A massless particle in a shifted logarithmic potential in one dimension: local-energy bounds for a nonlocal operator

In the continuum in one dimension (ħ = c = 1), H = |p| + V(r), where |p| = √(−∇²), r = |x| and V = 2 ln(1 + r). Bound the lowest level E for even parity and odd parity. Gaps are relative to the kinetic energy.

Bounds are rounded outwards (lower ones down, upper ones up). Gaps come from the printed numbers.

Dividing out x turns the odd sector into the radial problem in D = 3 dimensions, and the even one has D = 1. The kernel of |p| is negative off the diagonal, so Barta's inequality survives: E ≥ inf L, with L = V + (|p|ψ)/ψ, for any positive ψ. Take ψ = z^h Q(z), with z = a²/(a² + r²), h = (D + 1)/2 and a polynomial Q. Since z^h is the Poisson kernel, |p| acts on it by a derivative in a, and further derivatives give |p|z^(h+j) = z^h Tⱼ(z)/a, with T₀ = 2hz − 1 and Tⱼ₊₁ = Tⱼ + [Tⱼ/2 − (1 − z)(hTⱼ + zTⱼ′)]/(h + j). For each number of terms, a is chosen anew and linear programs choose Q, which is rounded to integers, and interval arithmetic proves each infimum. The tables show L at a few radii, the Ritz upper bound from the same functions, and the gap between the two bounds.

For even parity, D = 1, and the recursion starts with T₀ = −1 + 2z, T₁ = −1/2 − 2z + 4z², T₂ = −3/8 − 3z/4 − 3z² + 6z³ and T₃ = −5/16 − z/2 − z² − 4z³ + 8z⁴.
- a = 0.8 and Q = 1 give L = V + (−5 + 10z)/4 ≥ 1.09, tightest at r ≈ 1.2. This ψ has ⟨|p|⟩ = 5/8 and ⟨V⟩ ≈ 0.726204.
- a = 0.8 and Q = 9 − z give L = V + (−85 + 200z − 40z²)/(8Q) ≥ 1.17, tightest at r ≈ 0 and 1.2.
- a = 0.6 and Q = 30 − 29z + 13z² give L = V + (−815 + 4330z − 6200z² + 3120z³)/(24Q) ≥ 1.286, tightest at r ≈ 0.31 and 1.2.
- a = 0.5 and Q = 296 − 604z + 816z² − 597z³ + 176z⁴ + 5z⁵ give L ≥ 1.316, tightest at r ≈ 0.21, 0.49 and 1.1.
- With four terms the search removed under 15% of the error, so no bound is listed.
terms | L(0.08) | L(0.25) | L(0.5) | L(1) | L(2.5) | lower | upper | gap | lower bound's time
1 | 1.379 | 1.474 | 1.359 | 1.112 | 1.488 | 1.09 | 1.3513 | 45% | 7 ms
2 | 1.306 | 1.435 | 1.387 | 1.197 | 1.569 | 1.17 | 1.3488 | 31% | 0.2 s
3 | 1.379 | 1.304 | 1.343 | 1.305 | 1.631 | 1.286 | 1.3479 | 11% | 0.2 s
6 | 1.369 | 1.319 | 1.316 | 1.320 | 1.670 | 1.316 | 1.3459 | 5.1% | 0.4 s
With up to eight terms Ritz reaches 1.3442, which leaves a gap of 4.8% of the kinetic energy, itself about 0.583.

For odd parity, D = 3, and the recursion starts with T₀ = −1 + 4z, T₁ = −1/4 − 2z + 6z², T₂ = −1/8 − z/2 − 3z² + 8z³ and T₃ = −5/64 − z/4 − 3z²/4 − 4z³ + 10z⁴.
- a = 1.2 and Q = 1 give L = V + (−5 + 20z)/6 ≥ 2.24, tightest at r ≈ 2.0. This ψ has ⟨|p|⟩ = 5/4 and ⟨V⟩ ≈ 1.32502.
- a = 1.2 and Q = 5 − z give L = V + (−95 + 440z − 120z²)/(24Q) ≥ 2.31, tightest at r ≈ 2.0.
- a = 1.2 and Q = 20 − 24z + 13z² give L = V + (−625 + 4860z − 7320z² + 4160z³)/(48Q) ≥ 2.488, tightest at r ≈ 0 and 0.99.
- a = 1.2 and Q = 33 − 28z + 11z³ give L = V + (−8595 + 59280z − 56400z² − 14080z³ + 35200z⁴)/(384Q) ≥ 2.502, tightest at r ≈ 1.8.
- a = 1.2 and Q = 71 + 151z − 855z² + 1535z³ − 1269z⁴ + 411z⁵ give L ≥ 2.525, tightest at r ≈ 1.1 and 2.1.
terms | L(0.2) | L(0.6) | L(1.2) | L(3) | L(6) | lower | upper | gap | lower bound's time
1 | 2.77 | 2.77 | 2.41 | 2.40 | 3.19 | 2.24 | 2.576 | 33% | 9 ms
2 | 2.64 | 2.73 | 2.46 | 2.46 | 3.23 | 2.31 | 2.545 | 23% | 0.2 s
3 | 2.704 | 2.558 | 2.494 | 2.670 | 3.402 | 2.488 | 2.5437 | 5.5% | 0.2 s
4 | 2.703 | 2.535 | 2.521 | 2.637 | 3.370 | 2.502 | 2.5421 | 3.9% | 0.3 s
6 | 2.659 | 2.528 | 2.528 | 2.587 | 3.242 | 2.525 | 2.5402 | 1.5% | 0.4 s
With up to eight terms Ritz reaches 2.5400, which leaves a gap of 1.5% of the kinetic energy, itself about 1.02.

The step from even parity to odd parity is between 1.180 and 1.224.